Ground state of a quantum graph with three independent loops and two Dirichlet ends

The wires are BE, CG, FG, DO, FO of length 1; AC, AD, BC, DG of length 2; AB, DF of length 3. On each, the Hamiltonian is −d²/dx². At an end marked O, ψ = 0. At the vertices A to G, ψ is continuous and its outgoing slopes add up to zero. Bound the lowest level λ₁.

Bounds are rounded outwards (lower ones down, upper ones up), and the tabulated energies are rounded up. Gaps come from the printed bounds.

The total length is 19, and cutting BE would isolate a part from O, so rearrangement onto an interval with one free end gives λ₁ ≥ π²/1444 ≥ 0.00683.

The torsion function w solves −w″ = 1. Its vertex values, named after the vertices, obey Σ(own − neighbour's)/ℓ = Σℓ/2, summed over a vertex's wires, of lengths ℓ:

8A − 2B − 3C − 3D = 21
−2A + 11B − 3C − 6E = 18
−A − B + 4C − 2G = 5
−3A + 14D − 2F − 3G = 24
−2B + 2E = 1
−2D + 14F − 6G = 15
−2C − D − 2F + 5G = 4

So (A, B, C, D, E, F, G) = (4339, 5233, 4219, 2253, 5348, 1887, 3077)/230.

wire | ℓ | w, with x from the first end | maximum | ∫w | ∫w²
AB | 3 | 4339/230 + 643x/230 − x²/2 | 22.77 at x = 643/230 | 64.676 | 1398.45
AC | 2 | 4339/230 + 17x/23 − x²/2 | 19.14 at x = 17/23 | 37.875 | 717.36
AD | 2 | 4339/230 − 813x/230 − x²/2 | 18.87 at A | 29.328 | 443.81
BC | 2 | 5233/230 − 277x/230 − x²/2 | 22.75 at B | 41.762 | 875.33
BE | 1 | 5233/230 + x − x²/2 | 23.252 at E | 23.086 | 532.96
CG | 1 | 4219/230 − 1027x/230 − x²/2 | 18.34 at C | 15.944 | 256.27
DF | 3 | 2253/230 + 223x/230 − x²/2 | 10.27 at x = 223/230 | 117/4 | 286.16
DG | 2 | 2253/230 + 321x/115 − x²/2 | 13.38 at G | 23.841 | 286.37
FG | 1 | 1887/230 + 261x/46 − x²/2 | 13.38 at G | 10.875 | 120.49
DO | 1 | 2253/230 − 1069x/115 − x²/2 | 9.796 at D | 4.981 | 32.81
FO | 1 | 1887/230 − 886x/115 − x²/2 | 8.204 at F | 4.186 | 23.13

For a positive function, the least value of −w″/w is a lower bound (Barta), so λ₁ ≥ 1/max w ≥ 0.04300. As a trial state, w gives λ₁ ≤ ∫w/∫w² ≈ 285.80/4973.1, at most 0.05747.

Grounding one more vertex (ψ = 0 there) gives a lowest level of at most λ₂. The new torsion function peaks at 8.221 for A, 6.875 for B, 7.258 for C, 15.54 for D, 10.06 for E, 17.98 for F and 12.57 for G. With B grounded it has A = 14175/2113, C = 12390/2113, D = 10619/2113, E = 1/2, F = 18199/4226, G = 12410/2113 and peaks on AC, so Barta gives λ₂ ≥ 0.145.

The energy of w is 285.80/4973.1 ≈ 0.05747, and its variance is 19/4973.1 − 0.05747² ≈ 0.000518. Temple's bound is 0.05747 − 0.000518/(0.145 − 0.05747), so λ₁ ≥ 0.05155, above Barta's 0.04300. Each further step solves −v″ = w and replaces w by v. The table gives its energy and variance, and Temple's bound both with λ₂ ≥ 0.145 and with λ₂ ≥ 0.337, which an exact count of levels proves.

step | upper | variance | lower, with 0.145 | with 0.337 | smaller gap/upper | time so far
1 | 0.05747 | 0.000518 | 0.05155 | 0.05561 | 3.2% | <1 ms
2 | 0.056268 | 9.4×10⁻⁶ | 0.056162 | 0.056234 | 0.060% | 2 ms
3 | 0.0562357034 | 2.566×10⁻⁷ | 0.05623281 | 0.05623478 | 0.0016% | 3 ms
4 | 0.0562348183 | 7.104×10⁻⁹ | 0.056234738 | 0.056234792 | 4.7×10⁻⁵% | 5 ms